Zero-point energy of HgH₂ with the exact kinetic energy

In HgH₂, let ρ₁ and ρ₂ be the vectors from the central Hg to the two H atoms, in units of 1.654 Å, and θ the angle between them. Put uᵢ = 1/|ρᵢ|, zᵢ = 1 − uᵢ and d = cos θ + 1. With the commonest isotopes and the centre of mass removed, in cm⁻¹,

H = −6.114(∇₁² + ∇₂²) − (0.1747∇₁ + 0.1747∇₂)² + V₁ + V₂ + 6.114(u₁² + u₂²)(2090d − 500d²) + W,
Vᵢ = 157000zᵢ² − 73000zᵢ³ + 100000zᵢ⁶,
W = 20000z₁z₂.

The potential was fitted to B3LYP/def2-TZVPP gradients near equilibrium, except for the sixth powers, which were added to keep each Vᵢ above most of its quadratic term. The bend had its last coefficient reduced in size, to leave it one minimum. The rounded numbers define H. Bound the lowest of its levels E₀ ≤ E₁ ≤ … with zero angular momentum and no exchange symmetry imposed. All claims are about this model, not about experiment.

Bounds, including any figure marked "at least", are rounded outwards (lower ones down, upper ones up), and the coefficients of inequalities in the safe direction. Gaps and percentages come from the printed bounds.

Three steps lead to a solvable operator below H. The term with the sum of gradients is the central Hg atom's kinetic energy, which is nonnegative and is dropped. By Sturm's theorem Vᵢ ≥ 125000zᵢ². And completing squares, 20000z₁z₂ ≥ −10000(z₁² + z₂²).

At zero angular momentum ψ depends only on the lengths ρᵢ and on c = cos θ, and on ρ₁ρ₂ψ each −∇ᵢ² acts as −∂²/∂ρᵢ² + uᵢ²L², with L² = −∂_c(1 − c²)∂_c. What is left therefore separates, since both bonds see the same angular operator L² + 2090d − 500d². Its lowest levels λ are at least 63.91 and 190.75, as found in Legendre polynomials with the potential among high degrees replaced by its minimum.

Each bond is then a Kratzer problem k(−∂²/∂ρ² + λu²) + Dz², with levels D(1 − g/n²) for g = D/k and n = v + ½ + √(g + λ + ¼), v = 0, 1, …. For Hg–H, k = 6.114 and D = 125000 − 10000 = 115000, so g ≈ 18809.3 and the lowest has n − √g ≈ 0.733711 and an energy of at least 1220.65. Adding the two bonds' energies at the same λ, for quanta (v₁, v₂, angular), gives E₀ ≥ 2441.3 from (0, 0, 0), E₁ ≥ 3954.92 from (0, 0, 1), E₂ ≥ 4073.92 from (0, 1, 0) and E₃ ≥ 4073.92 from (1, 0, 0) (200 ms).

That bound on E₀ is 286 under the best upper bound below, or 10% of E₀. In the best trial state below (uncertified), the central atom's kinetic energy accounts for 8 of it, the lowered stretching curves for 194 and the cross terms for 64; the other 20 is gained by relaxing the state.

Now take ρ₁^160.8 exp(−160ρ₁) ρ₂^160.8 exp(−160ρ₂) (1 − cos θ)^64 times a polynomial in ρ₁, ρ₂ and cos θ. All integrals are rational multiples of its norm (3.5 s). The Ritz energy ε is an upper bound, and with E₁ ≥ 3954.92 and the variance σ², Temple's lower bound is ε − σ²/(3954.92 − ε), provided that the denominator is positive.

degree | functions | ε | σ² | Temple's bound | gap/E₀
0 | 1 | 2729.5 | 7248 | 2723.4 | 0.22%
2 | 10 | 2727.8 | 1876 | 2726.2 | 0.059%
4 | 35 | 2727.4530 | 11.35 | 2727.4436 | 0.00034%
6 | 84 | 2727.45179 | 0.1406 | 2727.45167 | 4.4×10⁻⁶%
8 | 165 | 2727.45178 | 0.001118 | 2727.45177 | 3.7×10⁻⁷%

So 2727.45177 ≤ E₀ ≤ 2727.45178 for HgH₂. The harmonic frequencies of this H are 2020.9, 1905.5, 794.5 and 794.5, and half their sum, 2757.7, is too high by at least 30. The best state has ⟨zᵢ⟩ = 0.0102 and ⟨d⟩ = 0.016, uncertified.

Gaps and ratios use the printed bounds unless stated. Intermediate decimals and uncertified values are each rounded from full precision. The final lower bound is the row of degree 8.